How a Zeeman field on C3 polarizes the rest of [NH₂CHCHCHNH₂]⁺

C₃H₇N₂⁺ is the planar all-trans zigzag NH₂–CH–CH–CH–NH₂, numbered 1 to 5 in that order. Its chain bonds lie in the yz plane at ±30° to +y, with the even atoms towards +z, and all its angles are 120°. Its bonds, and their symmetric copies, are N1–C2 = 1.33, C2–C3 = 1.40, N–H = 1.01 and C–H = 1.09 Å. Ĥ is the Coulomb Hamiltonian of 6 π electrons (32 more are frozen) in 5 orbitals: π₁² π₂² π₃² of Hartree–Fock (RHF) in cc-pVDZ, and the 2 virtual π combinations closest to the STO-3G space. Its rounded integrals define a finite-basis problem, not the continuum one. Energies are in Eh, with totals counted from E(RHF) = −226.386 Eh. The Fock levels are π₁ −0.722 (24% each on N1 and N5), π₂ −0.682 (38% each on N1 and N5), π₃ −0.506 (48% on C3), π₄ −0.019 (38% each on C2 and C4) and π₅ 0.172 (37% on C3). Percentages are uncertified weights of orbitals on atoms and, below, of vectors in excitations i → a of the RHF determinant (only the largest are listed).

ψ is the lowest of 28 ¹A₁ states (in C₂v), with energy E₀. Let O_b be the π spin S_z on atom b, in Löwdin-orthogonalized projections of the valence STO-3G functions. Adding −εO_a to Ĥ, where a is C3, changes ⟨O_b⟩ by εR_b to first order. Bound R_b, first when b is N1. Bounds are rounded outwards. Widths are taken from the printed bounds; other table entries, intermediate steps and diagnostics use unrounded values.

As an exception, the self-response's ratio to the uncoupled one comes from the printed numbers. Its range is rounded outwards.

R_b = 2⟨f|K⁻¹|g⟩, where K = Ĥ − E₀, and f and g are O_aψ and O_bψ, both triplets. An untimed diagonalization, then verified, supplies ψ and the gap in K ⪰ Δ for each symmetry in which f has a part:
symmetry | states | lowest state | Δ | f consists of | ‖f‖ | ‖g‖ | ⟨f, g⟩
³A₁ | 21 | 68% π₂ → π₄ | 0.301 | 75% π₃ → π₅ and 23% π₁ → π₅ | 0.3717 | 0.2018 | −0.0072

For any x and y, with residuals r = f − Kx and s = g − Ky, J = ⟨f, y⟩ + ⟨x, s⟩ is off by ⟨r|K⁻¹|s⟩. As ‖2K⁻¹ − 1/Δ‖ ≤ 1/Δ, R_b lies in 2J + (⟨r, s⟩ ± ‖r‖‖s‖)/Δ (Barnsley–Robinson). With x = y = 0 this is (−0.007224 ± 0.3717×0.2018)/0.301 ≈ [−0.28, 0.23]. Taking x = f/ω, with f's mean excitation energy ω = 0.339, and y likewise, gives −0.0685 + (0.001477 ± 0.08357×0.03999)/0.301 ≈ [−0.075, −0.052]. Later rows make J stationary in larger spaces: the span of O_cψ over all atoms c, or excitations of the determinant. Widths are relative to the uncertified R_b = −0.0638.
x and y | dimension | ms | 2J | centre shift | ± | R_b | relative width | R_a
x = y = 0 | 0 | 0.8 | 0 | −0.024 | 0.249 | [−0.28, 0.23] | 799% | [0.00, 0.92]
x ∝ f, y ∝ g | 1 | 0.8 | −0.0685 | 0.0049 | 0.0111 | [−0.075, −0.052] | 36% | [0.815, 0.862]
span of all O_cψ | 2 | 0.9 | −0.0684 | 0.0037 | 0.0099 | [−0.075, −0.054] | 33% | [0.818, 0.860]
singles | 3 | 0.6 | −0.059 | −0.006 | 0.065 | [−0.13, 0.01] | 219% | [0.77, 1.00]
up to doubles | 11 | 0.5 | −0.065 | 0.001 | 0.056 | [−0.12, 0.00] | 188% | [0.79, 1.00]
up to triples | 20 | 0.6 | −0.063788 | 0.000076 | 0.000076 | [−0.06379, −0.06363] | 0.25% | [0.83851, 0.83945]

2J is no bound off the diagonal: it is too high in the row 'singles' and too low in 'x ∝ f, y ∝ g'. The 2 vectors made from the correlated ψ give an interval 5.7 times narrower than the 11 excitations of the determinant.

For all atoms, beside the uncertified sum over uncoupled RHF orbitals:
b | bonds from C3 | ⟨f, g⟩ | uncoupled | x ∝ f, y ∝ g | span of all O_cψ | up to triples | first of all the trial spaces to fix the sign
C3 | 0 | 0.1382 | 0.323 | [0.815, 0.862] | [0.818, 0.860] | [0.83851, 0.83945] | x ∝ f, y ∝ g
C2, C4 | 1 | −0.0619 | −0.128 | [−0.375, −0.338] | [−0.372, −0.337] | [−0.35609, −0.35546] | x ∝ f, y ∝ g
N1, N5 | 2 | −0.0072 | −0.034 | [−0.075, −0.052] | [−0.075, −0.054] | [−0.06379, −0.06363] | x ∝ f, y ∝ g

Alternation of the sign with the number of bonds provably fails at N1. By the best bounds on R_a, the self-response is 2.59 to 2.60 times the uncoupled one.